Moment bounds for ions of spin 1/2 and 1 joined by a ligand at 135°

The cluster has five orbitals and seven electrons, with model parameters in eV:
- ion A: orbital d₁ at ε = 0; U = 5
- ligand L: orbitals x and y at ε = −8; U = 4, J = 0.8
- ion B: orbitals d₁ and d₂ at ε = −3.4; U = 5, J = 0.8
Each atom has Σ εᵢnᵢ + U Σ nᵢ↑nᵢ↓, plus Kanamori's (U − 5J/2)nᵢnⱼ − 2J Sᵢ·Sⱼ + J(c†ᵢ↑c†ᵢ↓cⱼ↓cⱼ↑ + h.c.) for each pair of its orbitals. The hopping −t Σσ (c†ᵢσ cⱼσ + h.c.) has t = 0.92 for A(d₁)–L(x); t = −0.92 for B(d₁)–L(x); t = 0.38 for A(d₁)–L(y) and B(d₁)–L(y).

E(S) is this finite model's lowest energy with total spin S, measured from −20.2 eV, the rounded minimum without hopping. Do high-degree operators on single atoms or bilinears between atoms give the better lower bound?

Bounds are rounded outwards (lower ones down, upper ones up). Gaps and percentages come from the printed numbers, and those marked ≤ are rounded up.

Writing n(s) for n electrons with spin s, the interacting atoms have these lowest energies at and near their fillings:
- A: 0(0) at 0; 1(1/2) at 0; 2(0) at 5
- L: 2(0) at −12.8; 2(1) at −14.4; 3(1/2) at −16; 4(0) at −16
- B: 1(1/2) at −3.4; 2(0) at −2.6; 2(1) at −4.2; 3(1/2) at 0.8

Without hopping, a lowest state has 1(1/2) on A, 4(0) on L and 2(1) on B, at −16 − 4.2. With it, numerical eigenvectors give E(1/2) ≤ −0.39081 and E(3/2) ≤ −0.37453. For certified lower bounds we minimize ⟨H⟩ over symmetric moments that make ⟨X†Y⟩ positive semidefinite for X and Y in one list for the whole cluster, in a state annihilated by Σnᵢ − 7, by the total Sᶻ − S and S⁺, and by operators that lead to an impossible sector. The list always has 1, c, c† and the bilinears within each atom.

One route adds the bilinears between atoms, which gives the D, Q and G conditions. The other makes each interacting atom's density matrix positive, and adds the spin-½ parts of its cubic operators c†cc and quintic ones c†c†ccc, with adjoints, in which just one orbital, a hopping one, appears an odd number of times. For example, with L's orbitals numbered in order, the commutator of c₁↑ with that atom's energy is −8c₁↑ + 4n₁↓c₁↑ + 1.6n₂↑c₁↑ + 2.4n₂↓c₁↑ − 0.8S⁻₂c₁↓ + 0.8c†₁↓c₂↓c₂↑. Spin dressing adds Sᶻc↑ + S⁻c↓, with an ion's spin and another atom's hopping electron.

constraints | moments for each S | seconds | E(1/2) ≥ | E(3/2) ≥ | gap/|E(1/2)|
atomic density matrices | 127, 127 | 0.2 | −0.597 | −0.37541 | 53%
those + cubic | 277, 277 | 0.7 | −0.4013 | −0.37456 | 2.7%
those + cubic + quintic | 549, 549 | 2.0 | −0.4004 | −0.37454 | 2.5%
DQG | 273, 273 | 0.4 | −0.39082 | −0.37454 | ≤0.01%
DQG + atomic density matrices | 285, 285 | 0.9 | −0.39082 | −0.37454 | ≤0.01%
both routes | 645, 645 | 2.8 | −0.39082 | −0.37454 | ≤0.01%
both + spin dressing | 847, 847 | 3.9 | −0.39082 | −0.37454 | ≤0.01%

For the doublet, which hopping takes down to −0.391 eV, DQG ends within 0.01 meV, while the atomic route leaves 9.59 meV. The trial states put the quartet 16.28 meV above the doublet, and the table proves at least 16.27 meV. These are some uncertified optimal moments for S = 1/2, each rounded on its own, where a hop is Σσ (c†c + h.c.).

mean of | first row | with cubic | DQG | last row | trial state, symmetrized
electrons in A(d₁) | 1.000 | 1.026 | 1.036 | 1.036 | 1.036
electrons in L(x) | 1.886 | 1.931 | 1.936 | 1.936 | 1.936
electrons in L(y) | 1.997 | 1.990 | 1.991 | 1.991 | 1.991
electrons in B(d₁) | 1.000 | 1.031 | 1.037 | 1.037 | 1.037
electrons in B(d₂) | 1.117 | 1.023 | 1.000 | 1.000 | 1.000
spin squared on A | 0.750 | 0.729 | 0.721 | 0.721 | 0.721
spin squared on B | 1.846 | 1.927 | 1.952 | 1.952 | 1.952
hop A(d₁)–L(x) | 0.630 | 0.388 | 0.367 | 0.367 | 0.367
hop A(d₁)–L(y) | 0.042 | 0.134 | 0.126 | 0.126 | 0.126
hop L(x)–B(d₁) | −0.627 | −0.383 | −0.367 | −0.367 | −0.367
hop L(y)–B(d₁) | 0.041 | 0.132 | 0.126 | 0.126 | 0.126
spin product of A and B | −0.885 | −0.934 | −0.943 | −0.943 | −0.943

Scaling every hopping changes the comparison as follows, leaving out S = 3/2 (within 1 meV throughout).

S | factor | E(S) ≤ | with cubic | gap | DQG | gap
1/2 | 0.25 | −0.024747 | −0.024795 | 0.19% | −0.024748 | ≤0.01%
1/2 | 0.5 | −0.098722 | −0.09945 | 0.74% | −0.098723 | ≤0.01%
1/2 | 2 | −1.50706 | −1.614 | 7.1% | −1.50709 | ≤0.01%
1/2 | 4 | −5.28115 | −5.662 | 7.2% | −5.28119 | ≤0.01%